First hole band in a continuum model of twisted bilayer WS₂ at 2°

Take a moiré period of 9.1 nm and a mass of 0.4 mₑ, rounded so that a wave p = (h, j), in reciprocal vectors 60° apart, costs 61|p|² = 61(h² + hj + j²) meV. Summing over g = (1, 0), (−1, 1), (0, −1), and with illustrative couplings, one valley's holes see −16 Σ cos(g·r + 108°) in layer 1 and −16 Σ cos(g·r − 108°) in layer 2. Tunnelling out of layer 2 multiplies by −18 Σ exp(iq·r), over q = (−1/3, −1/3), (2/3, −1/3), (−1/3, 2/3). Bloch vector k has p = k + G + K in layer 1 and k + G − K in layer 2, with K = (1/3, 1/3). G is any reciprocal vector. With bands E₁(k) ≤ E₂(k) ≤ …, bound the first one's width W and the gap Δ = min E₂ − max E₁, and test whether the band is topological.

Bounds not marked as approximate are rounded outwards (lower ones down, upper ones up), scaled squared distances up and margins down. Percentages and bounds on W and Δ come from the printed numbers.

The potential is at least −47 and the tunnelling at most 54 in norm, so H ≥ 61|p|² − 101. Using that on the waves beyond a cutoff, in the Schur complement, gives a lower matrix to set against Ritz's. At Γ and ±K, combine each wave with its turns by 120°, which takes (1, 0) to (−1, 1), and by 240°, weighted by 1, ωᵐ and ω²ᵐ, with ω = exp(2πi/3). H conserves this rotation index m, and the waves with |p|² ≤ 1/3 give these small matrices:

k | m | layer: diagonal entry | size of coupling | lowest level ≤ | with more waves
Γ | 0 | 1: 61/3 − 16 cos 108° ≈ 25.28; 2: 61/3 − 16 cos 108° ≈ 25.28 | 36 | −10.7 | [−13.1, −13.0]
Γ | 1 | 1: 61/3 − 16 cos 228° ≈ 31.04; 2: 61/3 − 16 cos 228° ≈ 31.04 | 18 | 13.1 | [1.9, 2.0]
Γ | 2 | 1: 61/3 − 16 cos 348° ≈ 4.68; 2: 61/3 − 16 cos 348° ≈ 4.68 | 18 | −13.3 | [−14.2, −14.1]
K | 0 | 1: 61/3 − 16 cos 108° ≈ 25.28; 2: 0 | 18√3 | −21.0 | [−24.6, −24.5]
K | 1 | 1: 61/3 − 16 cos 348° ≈ 4.68 | – | 4.7 | [−6.5, −6.4]
K | 2 | 1: 61/3 − 16 cos 228° ≈ 31.04 | – | 31.1 | [10.7, 10.8]

Inversion with the layers swapped gives −K the levels of K, with the same m. In the whole zone |k| ≤ 1/√3, and one lower matrix serves for all levels below −5 if the omitted waves lie higher:

waves | omitted waves at least | upper − lower for E₁ and E₂ at the corners
24 | 61(√(13/3) − 1/√3)² − 101 ≈ 37 | up to about 1.2
42 | 61(√(19/3) − 1/√3)² − 101 ≈ 128 | up to about 0.019
72 | 61(√(31/3) − 1/√3)² − 101 ≈ 323 | up to about 3.7×10⁻⁵

The symmetry k → −k, the rotations and a mirror with complex conjugation leave 1/12 of the zone, a triangle with corners Γ = (0, 0), M = (1/2, 0) and K = (1/3, 1/3). Cut it into cells, and let μ ≤ E₁ be the lower matrix's least eigenvalue. For any point c, μ − 61|k − c|² is concave in k, so its least value at the corners bounds the whole cell. With rounded entries, four triangles give E₁ ≥ −25.1:

corners | μ there | c | 61 × squared distance to c | least difference
Γ, M, (1/6, 1/6) | −14.2, −23.8, −21.9 | (0.4, 0.02) | 10.3, 0.6, 2.6 | −24.5
(1/6, 1/6), (1/3, 1/12), K | −21.9, −23.2, −24.6 | (0.33, 0.25) | 2.9, 1.7, 0.5 | −25.1
(1/3, 1/12), (5/12, 1/6), K | −23.2, −24.2, −24.6 | (0.33, 0.25) | 1.7, 0.5, 0.5 | −25.1
(1/3, 1/12), M, (5/12, 1/6) | −23.2, −23.8, −24.2 | (0.45, 0.11) | 1.1, 0.6, 0.2 | −24.4

From above, freeze each cell's lowest state at its centre. Its energy is convex in k, so the corners prove E₁ ≤ −13.0:

corners | frozen state's energy there
Γ, (1/4, 0), (1/12, 1/12) | −13.0, −20.3, −17.9
(1/12, 1/12), (1/4, 0), (1/6, 1/6) | −17.9, −20.2, −21.4
(1/6, 1/6), M, K | −21.0, −22.0, −23.3
(1/4, 0), M, (1/6, 1/6) | −20.6, −22.9, −20.6

E₂ is bounded from below like E₁, after adding to the lower matrix a large multiple of the projector on the centre's lowest state, which has rank one. Conversely, E₁ ≤ −24.516 at K, E₁ ≥ −14.113 at Γ and E₂ ≤ −13.044 at Γ, so Δ ≤ 1.069 and W ≥ 10.403. The slack is the distance to that, as a share of it. Now bisect the worst cell repeatedly, each half keeping its parent's bound if that is better. Here the corner values and distances aren't rounded.

triangles, at most | min E₁ ≥ | max E₁ ≤ | min E₂ ≥ | W ≤ | slack | time
4 | −25.0 | −13.0 | −13.6 | 12.0 | 15% | 0.2 s
16 | −24.524 | −14.107 | −13.050 | 10.417 | 0.13% | 0.7 s

So 10.403 ≤ W ≤ 10.417 and 1.057 ≤ Δ ≤ 1.069 meV. The band is isolated, with Δ/W ≥ 0.10, and has m = 2, 0 and 0 at Γ, K and −K. Up to sign, their sum is the Chern number modulo 3, so it isn't zero.

As the bias (half of which is added to layer 1, and half taken from the last layer) varies from its 0 meV, these are the lowest state's m and the least margin by which it lies below the next:

bias | Γ | K | −K
0 | 2, by 1.0 | 0, by 18 | 0, by 18
5 | 2, by 1.2 | 0, by 21 | 0, by 15
15 | 2, by 2.4 | 0, by 27 | 0, by 9.5
40 | 2, by 7.0 | 0, by 43 | 1, by 1.0
80 | 2, by 12 | 0, by 50 | 1, by 10

So bands 1 and 2 touch at −K between 15 and 40.